Klein–Gordon levels of a spinless particle in the Deutsch potential, from both sides

In the continuum in three dimensions (ħ = c = 1, unit mass), (E − V)²ψ = (1 − ∇²)ψ with V = −1.5(1 − e^(−0.2r))/r. Bound the lowest positive E for ℓ = 0, ℓ = 1 and ℓ = 2. Errors are relative to the binding energy 1 − E.

Bounds are rounded outwards (lower ones down, upper ones up). Errors come from the printed numbers.

In each sector, and for any φ(r), completing a square gives 1 − ∇² ≥ M = 1 + φ′ + (2ℓ + 2)φ/r − φ². A solution needs (E − V)² ≥ M somewhere, and V ≤ 0, so E ≥ inf L with L = V + √M. From above, a trial energy E < 1 is at or above the level once ⟨(E − V)²⟩ ≥ 1 + ⟨p²⟩ in some state, so any reduced radial function u gives E ≤ ⟨V⟩ + √(1 + ⟨p²⟩ − ⟨V²⟩ + ⟨V⟩²). From a simple start, and with coefficients from convex optimization, each step adds the term that does best and can be rounded and proved in interval arithmetic, with near ties going to the shorter formula. A few of the others, picked by rank, are compared with it, using unrounded and uncertified optima. The tables give L at a few radii, the lower bound's error, and the time to round and prove it. Errors are measured from the middle of a validated node count's interval.

Take ℓ = 0.
1. With φ = 0.3, M = 0.6/r + 0.91 and L ≥ 0.823, tightest at r ≈ 4.0.
2. Adding e^(−0.2r) removes 98% of the error. That gain would be 93% as large with r e^(−0.1r) and 41% with r/(0.25 + r²). With φ = 3/7 − 0.408e^(−0.2r), M = 6/(7r) + 40/49 − 0.816e^(−0.2r)/r + 1887e^(−0.2r)/4375 − 0.166464e^(−0.4r) and L ≥ 0.84163, tightest at r ≈ 2.1 and 6.5.
3. Adding r/(100 + r²) removes 52% of the error. That gain would be 80% as large with r e^(−2r) and 12% with e^(−0.5r). With φ = 0.51 − 0.494e^(−0.2r) − 1.228r/(100 + r²), M = 1.02/r + 0.7399 − 0.988e^(−0.2r)/r + 0.60268e^(−0.2r) − 0.244036e^(−0.4r) − 3.684/(100 + r²) + 1.25256r/(100 + r²) − 1.213264r e^(−0.2r)/(100 + r²) + 0.948016r²/(100 + r²)² and L ≥ 0.84186, tightest at r ≈ 2.7 and 9.1.
4. Adding r/(2 + r) removes 92% of the error. That gain would be 97% as large with r/√(4 + r²) and 72% with r/(25 + r²). With φ = 0.482 − 0.482e^(−0.2r) − 1.36r/(100 + r²) + 0.039359r/(2 + r), φ′ + 2φ/r = 0.964/r + 0.0964(r − 10)e^(−0.2r)/r − 1.36(300 + r²)/(100 + r²)² + 0.078718(3 + r)/(2 + r)² and L ≥ 0.842057, tightest at r ≈ 1.3, 4.6 and 9.8.
A node count gives 0.8420743 < E < 0.8420744.
step | L(0.9) | L(2.6) | L(4.6) | L(7.4) | L(10) | error | time
1 | 0.981 | 0.834 | 0.824 | 0.839 | 0.855 | 12% | 20 ms
2 | 0.84595 | 0.84171 | 0.84185 | 0.84174 | 0.84309 | 0.28% | 60 ms
3 | 0.84576 | 0.84186 | 0.84195 | 0.84191 | 0.84189 | 0.14% | 0.1 s
4 | 0.842096 | 0.842088 | 0.842058 | 0.842079 | 0.842058 | 0.011% | 0.3 s
u = r e^(−0.27r) has ⟨p²⟩ = 0.0729, ⟨V⟩ = −1296/6845 ≈ −0.18934 and ⟨V²⟩ = 6561/173900 ≈ 0.03773, so the root is about 1.03490 and E ≤ 0.8456 (2.2%). u = r e^(−0.405√(r² + 25)) has ⟨p²⟩ ≈ 0.0753445, ⟨V⟩ ≈ −0.1942255 and ⟨V²⟩ ≈ 0.0390679, so the root is about 1.0363398 and E ≤ 0.842115 (0.026%). The Schrödinger level, near 0.84337 with its rest mass, is too high by about 0.82%.

Take ℓ = 1.
1. With φ = 0.3, M = 1.2/r + 0.91 and L ≥ 0.8783, tightest at r ≈ 6.6.
2. Adding r/√(100 + r²) removes 95% of the error. That gain would be 98% as large with e^(−0.2r). With φ = 0.09 + 0.3424r/√(100 + r²), M = 0.36/r + 0.9919 + 1.712/√(100 + r²) − 0.061632r/√(100 + r²) − 0.11723776r²/(100 + r²) − 0.3424r²/(100 + r²)^(3/2) and L ≥ 0.88734, tightest at r ≈ 5.0 and 13.
3. Adding r e^(−r) removes 86% of the error. That gain would be 93% as large with r/(1 + r²). With φ = 0.089 + 0.34074r/√(100 + r²) − 0.0948r e^(−r), φ′ + 4φ/r = 0.356/r + 1.36296(125 + r²)/(100 + r²)^(3/2) + 0.0948(r − 5)e^(−r) and L ≥ 0.88774, tightest at r ≈ 2.2, 5.4 and 11.
A node count gives 0.8878056 < E < 0.8878057.
step | L(2) | L(4.9) | L(7.6) | L(11) | L(20) | error | time
1 | 0.9816 | 0.8834 | 0.8792 | 0.8882 | 0.9113 | 8.5% | 20 ms
2 | 0.9025 | 0.88735 | 0.88761 | 0.88740 | 0.88830 | 0.42% | 90 ms
3 | 0.887793 | 0.887751 | 0.887796 | 0.887741 | 0.88905 | 0.059% | 0.2 s
u = r² e^(−0.29r) has ⟨p²⟩ = 0.0841, ⟨V⟩ = −582233/3855735 ≈ −0.15100 and ⟨V²⟩ ≈ 0.02428, so the root is about 1.04049 and E ≤ 0.8895 (1.5%). u = r² e^(−0.429√(r² + 64)) has ⟨p²⟩ ≈ 0.0873000, ⟨V⟩ ≈ −0.1543927 and ⟨V²⟩ ≈ 0.0249014, so the root is about 1.0422263 and E ≤ 0.887834 (0.025%).

Take ℓ = 2. As V ≥ −1.5/r, N = ½ + √(6.25 − 2.25) ≈ 2.50000 gives E ≥ N/√(N² + 2.25) ≥ 0.8574 (77%).
1. With φ = 0.3, M = 1.8/r + 0.91 and L ≥ 0.9142, tightest at r ≈ 9.6.
2. Adding r/√(100 + r²) removes 98% of the error. That gain would be 96% as large with r e^(−0.05r). With φ = 0.076 + 0.302r/√(100 + r²), M = 0.456/r + 0.994224 + 2.114/√(100 + r²) − 0.045904r/√(100 + r²) − 0.091204r²/(100 + r²) − 0.302r²/(100 + r²)^(3/2) and L ≥ 0.91931, tightest at r ≈ 6.2 and 13.
3. Adding r/(5 + r) removes 42% of the error. That gain would be 94% as large with r e^(−r). With φ = 0.053 + 0.24r/√(100 + r²) + 0.1003r/(5 + r), φ′ + 6φ/r = 0.318/r + 0.48(350 + 3r²)/(100 + r²)^(3/2) + 0.1003(35 + 6r)/(5 + r)² and L ≥ 0.919358, tightest at r ≈ 6.6 and 14.
A node count gives 0.91942330 < E < 0.91942331.
step | L(4) | L(7.5) | L(11) | L(15) | L(20) | error | time
1 | 0.9597 | 0.9170 | 0.9149 | 0.9199 | 0.9264 | 6.5% | 20 ms
2 | 0.92089 | 0.91937 | 0.91935 | 0.91935 | 0.91972 | 0.14% | 90 ms
3 | 0.92071 | 0.919382 | 0.919383 | 0.919369 | 0.919492 | 0.081% | 0.2 s
u = r³ e^(−0.29r) has ⟨p²⟩ = 0.0841, ⟨V⟩ ≈ −0.120489 and ⟨V²⟩ ≈ 0.015591, so the root is about 1.040686 and E ≤ 0.92020 (0.96%). u = r³ e^(−0.372√(r² + 64)) has ⟨p²⟩ ≈ 0.08793641, ⟨V⟩ ≈ −0.12321203 and ⟨V²⟩ ≈ 0.01602028, so the root is about 1.04263960 and E ≤ 0.9194276 (0.0053%).

Without the node counts, the best bounds above put the steps from one of these levels to the next between 0.04562 and 0.04578, and between 0.03152 and 0.03169.